Order of two Bloch levels at X in a tetragonal lattice with space group P4₂/mnm

A particle in the infinite continuum has H = −∇² + V, with

V = −0.3 C₁ − 0.4 C₂
C₁ = cos x cos z + cos y cos z
C₂ = sin x sin y cos z

The coordinates are the phases bᵢ·r of the cell's reciprocal basis, so ∇² = ∂x² + ∂y² + 0.75∂z², with energies in units of ħ²b₁²/2m. Reciprocal vectors G = (h, j, l) have integer entries, and |G|² = h² + j² + 0.75l².

At Bloch vector k = (1/2, 0, 0), sector A is odd under (x, y, z) → (−x + π, y + π, z + π) and (−x + π, y + π, −z + π). Sector B is even under (−x + π, y + π, z + π), and odd under (x, y, −z). Bound their lowest levels, E_A and E_B, and Δ = E_B − E_A.

Bounds and percentage ranges are rounded outwards (lower limits down, upper ones up), and each term in a sum's upper bound is rounded up. Percentages, and bounds on Δ for this V, come from the printed numbers.

Term by term V ≥ −(0.3×2 + 0.4×1) = −1, and subdividing the cell proves V ≥ v = −0.626.

Sector A has symmetrized waves of kinetic energy 0.25, 1, 1.25, …, of which seven are needed.

function | kinetic energy t | mean square
f₁ = cos(x/2) − sin(x/2) | 0.25 | 1
f₂ = cos(x/2) cos z + sin(x/2) cos z | 1 | 1/2
f₃ = cos(x/2 + y) cos z − sin(x/2 − y) cos z | 2 | 1/2
f₄ = sin(x/2 + y) cos z − cos(x/2 − y) cos z | 2 | 1/2
f₅ = cos(3x/2) cos z − sin(3x/2) cos z | 3 | 1/2
f₆ = cos(3x/2 + y) cos z + sin(3x/2 − y) cos z | 4 | 1/2
f₇ = sin(3x/2 + y) cos z + cos(3x/2 − y) cos z | 4 | 1/2

C₁f₁ = (1/2) f₂ + (1/2) f₃ − (1/2) f₄ + (1/2) f₅
C₂f₁ = −(1/4) f₃ − (1/4) f₄ − (1/4) f₆ + (1/4) f₇
Vf₁ = −0.15 f₂ − 0.05 f₃ + 0.25 f₄ − 0.15 f₅ + 0.1 f₆ − 0.1 f₇

So f₁ has energy θ = 0.25, and squared couplings (after normalization) w₂ = 0.15²/2 = 0.01125, w₃ = 0.05²/2 = 0.00125, w₄ = 0.25²/2 = 0.03125, w₅ = 0.15²/2 = 0.01125, w₆ = 0.1²/2 = 0.005 and w₇ = 0.1²/2 = 0.005. Orthogonal to f₁, H ≥ t + v ≥ 1 − 0.626 = 0.374. By the Schur complement, any E below 0.374 with Σ w/(t + v − E) ≤ θ − E is a lower bound. At E = 0.161 the sum is 0.01125/0.213 + 0.0325/1.213 + 0.01125/2.213 + 0.01/3.213 ≤ 0.0529 + 0.0268 + 0.0051 + 0.0032 = 0.0880, and θ − E = 0.089, so E_A ≥ 0.161. Temple's inequality, with variance Σw = 0.065 and the second level at least 0.374, gives 0.25 − 0.065/0.124 ≥ −0.275. V averages 0 in f₄, so f₁ + u f₄ has energy (0.25 + 0.25 u + u²)/(1 + 0.5 u²), and u = −0.14 gives E_A ≤ 0.233.

Sector B starts at t = 1, 2, 2, …, of which seven are needed.

function | t | mean square
g₁ = cos(x/2) sin z − sin(x/2) sin z | 1 | 1/2
g₂ = cos(x/2) sin 2z + sin(x/2) sin 2z | 3.25 | 1/2
g₃ = sin(x/2 + y) sin 2z − cos(x/2 − y) sin 2z | 4.25 | 1/2
g₄ = cos(x/2 + y) sin 2z − sin(x/2 − y) sin 2z | 4.25 | 1/2
g₅ = cos(3x/2) sin 2z − sin(3x/2) sin 2z | 5.25 | 1/2
g₆ = sin(3x/2 + y) sin 2z + cos(3x/2 − y) sin 2z | 6.25 | 1/2
g₇ = cos(3x/2 + y) sin 2z + sin(3x/2 − y) sin 2z | 6.25 | 1/2

C₁g₁ = (1/4) g₂ − (1/4) g₃ + (1/4) g₄ + (1/4) g₅
C₂g₁ = −(1/8) g₃ − (1/8) g₄ + (1/8) g₆ − (1/8) g₇
Vg₁ = −0.075 g₂ + 0.125 g₃ − 0.025 g₄ − 0.075 g₅ − 0.05 g₆ + 0.05 g₇

Here θ = 1, and w₂ = 0.075² = 0.005625, w₃ = 0.125² = 0.015625, w₄ = 0.025² = 0.000625, w₅ = 0.075² = 0.005625, w₆ = 0.05² = 0.0025 and w₇ = 0.05² = 0.0025. E must stay below 2 − 0.626 = 1.374. At E = 0.987 the sum is 0.005625/1.637 + 0.01625/2.637 + 0.005625/3.637 + 0.005/4.637 ≤ 0.0035 + 0.0062 + 0.0016 + 0.0011 = 0.0124, and θ − E = 0.013, so E_B ≥ 0.987. Temple's inequality, with variance Σw = 0.0325, gives 1 − 0.0325/0.374 ≥ 0.913. V averages 0 in g₃, so g₁ + u g₃ has energy (1 + 0.25 u + 4.25 u²)/(1 + u²), and u = −0.038 gives E_B ≤ 0.996.

So far 0.754 ≤ Δ ≤ 0.835, which already puts A lower. Now let P project on a sector's n functions of least kinetic energy, listed above or not. Ritz's upper bound ignores the rest. Schur's lower bound keeps the couplings to them, but lowers V to −0.626 among them. Aronszajn's lowers W = V + 0.626 ≥ 0 to WP(PWP)⁻¹PW, and also bounds the second level, which Temple's inequality needs.

sector | n | Ritz (upper) | Schur | Aronszajn | Temple | (upper − best lower)/splitting | time
A | 1 | 0.250 | 0.161 | 0.170 | −0.103 | 10% | 4 ms
A | 4 | 0.235 | 0.198 | 0.200 | 0.151 | 4.5% | 4 ms
A | 11 | 0.2122 | 0.2087 | 0.2088 | 0.1959 | 0.44% | 4 ms
A | 25 | 0.209306 | 0.209275 | 0.209275 | 0.208988 | 0.0040% | 6 ms
A | 57 | 0.20927756 | 0.20927734 | 0.20927734 | 0.20927377 | 2.8×10⁻⁵% | 11 ms
B | 1 | 1.000 | 0.987 | 0.988 | 0.913 | 1.5% | 4 ms
B | 3 | 1.000 | 0.987 | 0.988 | 0.966 | 1.5% | 3 ms
B | 7 | 0.9975 | 0.9886 | 0.9888 | 0.9700 | 1.1% | 5 ms
B | 18 | 0.990187 | 0.990173 | 0.990173 | 0.990082 | 0.0018% | 6 ms

Hence 0.78089544 ≤ Δ ≤ 0.78090966, and A is lower. Among all the levels at this k (uncertified), E_A is shared by bands 1 and 2 and E_B is shared by bands 5 and 6.

First-order perturbation theory gives Δ = 0.75. Second order gives 0.25 − 0.01125/0.75 − 0.0325/1.75 − 0.01125/2.75 − 0.01/3.75 ≈ 0.209671 for A, which is provably too high, by about 0.050% of |Δ|. For B it gives 1 − 0.005625/2.25 − 0.01625/3.25 − 0.005625/4.25 − 0.005/5.25 ≈ 0.990224, which is provably too high, by 0.0047% to 0.0066% of |Δ|.

With λV in place of V, the two unrounded second-order sums predict Δ ≈ 0.75 + 0.03055 λ².

λ | predicted | certified Δ
−1 | 0.781 | [0.780, 0.781]
0.25 | 0.752 | [0.751, 0.752]
0.5 | 0.758 | [0.757, 0.758]
1 | 0.781 | [0.780, 0.781]
2 | 0.872 | [0.875, 0.876]
4 | 1.24 | [1.23, 1.24]